Onsager's lower bound for the fermium atom

The fermium atom has 100 electrons and a fixed nucleus, with H = Σᵢ(−½∇ᵢ² − 100/rᵢ) + W (continuum, nonrelativistic, atomic units), where W sums 1/rᵢⱼ over 4950 pairs. Bound its lowest energy E by replacing W with a one-electron potential.

Bounds are rounded outwards (lower ones down, upper ones up). Gaps and percentages come from the printed numbers.

The Hartree–Fock determinant [Rn] 5f¹³ 7s ³F° gives E ≤ −31282. Its repulsion, 11727, is a spherical Hartree energy of 12223 less X = 496 for exchange and self-interaction. Dropping W leaves hydrogenic shells with 2, 8, 18, 32 and 40 electrons, so E ≥ −100²(2/2 + 8/8 + 18/18 + 32/32 + 40/50) = −48000.

Smear each electron into a unit cloud ∝ exp(−|x − xᵢ|²/s²). By Newton's theorem two clouds repel by at most 1/rᵢⱼ, and the 100 clouds minus any screening charge σ have positive Coulomb energy, a square that we drop. If σ is a sum of Gaussians with charges q and radii a,

W ≥ Σᵢu(rᵢ) − D,  u(r) = Σq erf(r/√(a² + s²))/r − 1/(√(2π)s),  D = ΣΣqq′/√(π(a² + a′²)).

The electrons are now independent, so E is at least the sum of the 100 lowest levels of −½∇² − 100/r + u, less D. One Gaussian, with q = 74.4, a = 0.21 and s = 0.055, makes u = 74.4 erf(r/√0.047125)/r − 1/(0.055√(2π)) and D = 74.4²/(0.21√(2π)) ≤ 10515.67. Sturm counts bound the levels from below, per electron: 1s² −4621.36, 2s² −881.64, 2p⁶ −878.53, 3s² −226.63, 3p⁶ −220.88, 3d¹⁰ −208.69, 4s² −66.11, 4p⁶ −61.12, 4d¹⁰ −50.40, 5s² −35.19, 5p⁶ −33.22, 4f¹⁴ −32.64, 5d¹⁰ −29.35, 6s² −23.86, 5f¹⁴ −23.55, 6p⁶ −22.90, so E ≥ −22680.54 − 10515.67 ≥ −33197.

Mean radii run from 0.015 to 5.8, so let each electron take, at each r, the allowed s that makes u largest. Each row refits the parameters (the first four rows start from the later ones), and its gap is measured from −31282.

Gaussians in σ | total charge | allowed widths | E ≥ | gap | gap/X | seconds
1 | 74.4 | 0.055 | −33197 | 1915 | 3.86 | 0.7
6 | 99.06 | 0.043 | −32401 | 1119 | 2.26 | 1
5 | 98.8 | 0.025, 0.094 | −31989 | 707 | 1.43 | 1
6 | 98.8 | 0.02, 0.054, 0.17 | −31879 | 597 | 1.20 | 1
1 | 73.6 | all | −32853 | 1571 | 3.17 | 0.6
2 | 88.7 | all | −31942 | 660 | 1.33 | 0.6
3 | 96.3 | all | −31792 | 510 | 1.03 | 2
4 | 97.7 | all | −31770 | 488 | 0.984 | 2
5 | 99.9 | all | −31767 | 485 | 0.978 | 3
6 | 99.9 | all | −31766 | 484 | 0.976 | 3

Of the first row's gap, more Gaussians alone remove 42%, free widths alone 18%, and both 75%.

With the single width 0.043, (q, a) = (0.76, 0.042), (4.1, 0.051), (14.8, 0.09), (34.3, 0.23), (30.9, 0.62), (14.2, 1.6) gives D ≤ 11504.53 and, per electron, the lower bounds 1s² −4530.54, 2s² −820.27, 2p⁶ −809.32, 3s² −214.73, 3p⁶ −205.09, 3d¹⁰ −183.21, 4s² −61.68, 4p⁶ −56.58, 4d¹⁰ −45.93, 4f¹⁴ −30.05, 5s² −20.30, 5p⁶ −18.17, 5d¹⁰ −14.13, 6s² −10.54, 6p⁶ −9.96, 7s² −9.41, 5f¹² −9.37, so E ≥ −20895.50 − 11504.53 ≥ −32401.

The last row's (q, a) = (1.6, 0.014), (5, 0.038), (14.1, 0.092), (32.5, 0.23), (30.7, 0.59), (16, 1.3) gives D ≤ 12272.09 (the unrounded sum of self-energies near 72.9, 262, 862, 1832, 637, 78.6 and cross terms near 223, 274, 255, 93.9, 22.2, 799, 787, 293, 69.4, 2087, 818, 195, 1778, 444, 388). At a few radii, with one term for each Gaussian and the smeared electron's self-energy last, adding the terms as rounded:

r | best s | u(r) | screened charge 100 − ru
0.01 | 0.010 | 94 + 141 + 171 + 159 + 59 + 14 − 40 = 598 | 94.0
0.03 | 0.016 | 51 + 116 + 165 + 158 + 59 + 14 − 25 = 538 | 83.9
0.1 | 0.035 | 16.0 + 49.7 + 119.7 + 148.4 + 58.1 + 13.9 − 11.4 = 394.4 | 60.6
0.3 | 0.082 | 5.3 + 16.7 + 47.0 + 99.4 + 53.6 + 13.6 − 4.9 = 230.7 | 30.8
1 | 0.29 | 1.60 + 5.00 + 14.10 + 32.50 + 29.73 + 11.39 − 1.38 = 92.94 | 7.1
3 | 1.1 | 0.53 + 1.67 + 4.70 + 10.83 + 10.23 + 5.27 − 0.36 = 32.87 | 1.4
10 | 4.2 | 0.160 + 0.500 + 1.409 + 3.247 + 3.067 + 1.598 − 0.095 = 9.886 | 1.1

Its lowest levels, beside those of the bare nucleus:

subshell | electrons | −100²/2n² | level ≥ | running sum
1s | 2 | −5000 | −4417.92 | −8835.84
2s | 2 | −1250 | −783.15 | −10402.14
2p | 6 | −1250 | −761.63 | −14971.92
3s | 2 | −556 | −203.66 | −15379.24
3p | 6 | −556 | −192.55 | −16534.54
3d | 10 | −556 | −171.28 | −18247.34
4s | 2 | −313 | −53.50 | −18354.34
4p | 6 | −313 | −48.12 | −18643.06
4d | 10 | −313 | −37.91 | −19022.16
4f | 14 | −313 | −23.57 | −19352.14
5s | 2 | −200 | −11.36 | −19374.86
5p | 6 | −200 | −9.14 | −19429.70
5d | 10 | −200 | −5.14 | −19481.10
6s | 2 | −139 | −1.30 | −19483.70
6p | 6 | −139 | −0.73 | −19488.08
5f | 14 | −200 | −0.39 | −19493.54

So E ≥ −19493.54 − 12272.09 ≥ −31766, and the gap of 484 is 1.5% of the upper bound's size and 4.1% of the repulsion. Compared with the determinant, the lowest filling has 1 more in 5f, with 1 fewer in 7s. Deleting each Gaussian in turn, without refitting, costs 69, 351, 1398, 3007, 914 and 93.

Evaluating each step in the determinant splits the gap (uncertified):

source | first row | last row
smearing | 724 | 208
square: clouds about their spherical mean | 424 | 270
square: that mean minus σ | 625 | 3
the rest: orbital relaxation, mesh and rounding | 142 | 3

The hole energy, u minus the potential of σ, stands in for exchange. Per electron:

orbital | ⟨r⟩ | s there | exchange | hole energy | ratio
1s | 0.015 | 0.012 | −35.3 | −54.3 | 1.5
2s | 0.063 | 0.025 | −14.9 | −25.9 | 1.7
2p | 0.053 | 0.023 | −14.8 | −28.7 | 1.9
3s | 0.16 | 0.049 | −7.79 | −14.1 | 1.8
3p | 0.15 | 0.047 | −7.66 | −14.8 | 1.9
3d | 0.13 | 0.042 | −7.53 | −15.7 | 2.1
4s | 0.33 | 0.090 | −4.25 | −7.76 | 1.8
4p | 0.33 | 0.090 | −4.10 | −7.89 | 1.9
4d | 0.32 | 0.087 | −3.84 | −7.96 | 2.1
4f | 0.30 | 0.082 | −3.46 | −7.95 | 2.3
5s | 0.66 | 0.19 | −2.07 | −3.90 | 1.9
5p | 0.69 | 0.19 | −1.92 | −3.80 | 2.0
5d | 0.75 | 0.21 | −1.61 | −3.47 | 2.2
5f | 1.0 | 0.29 | −1.03 | −2.54 | 2.5
6s | 1.6 | 0.51 | −0.653 | −1.43 | 2.2
6p | 1.8 | 0.59 | −0.502 | −1.22 | 2.4
7s | 5.8 | 2.4 | −0.0899 | −0.247 | 2.7

Summed over the determinant's electrons, hole energies overshoot exchange by 38, 105, 137, 134, 53, 5.9 and 0.16 in shells n = 1, 2, 3, 4, 5, 6 and 7. The Thomas–Fermi energy −0.768745 × 100^(7/3) = −35682 is provably too low, and with Scott's term 100²/2 it becomes −30682, which is provably too high. The gap is 3612 times the 7s orbital's binding energy, 0.134, far too coarse for ionization energies.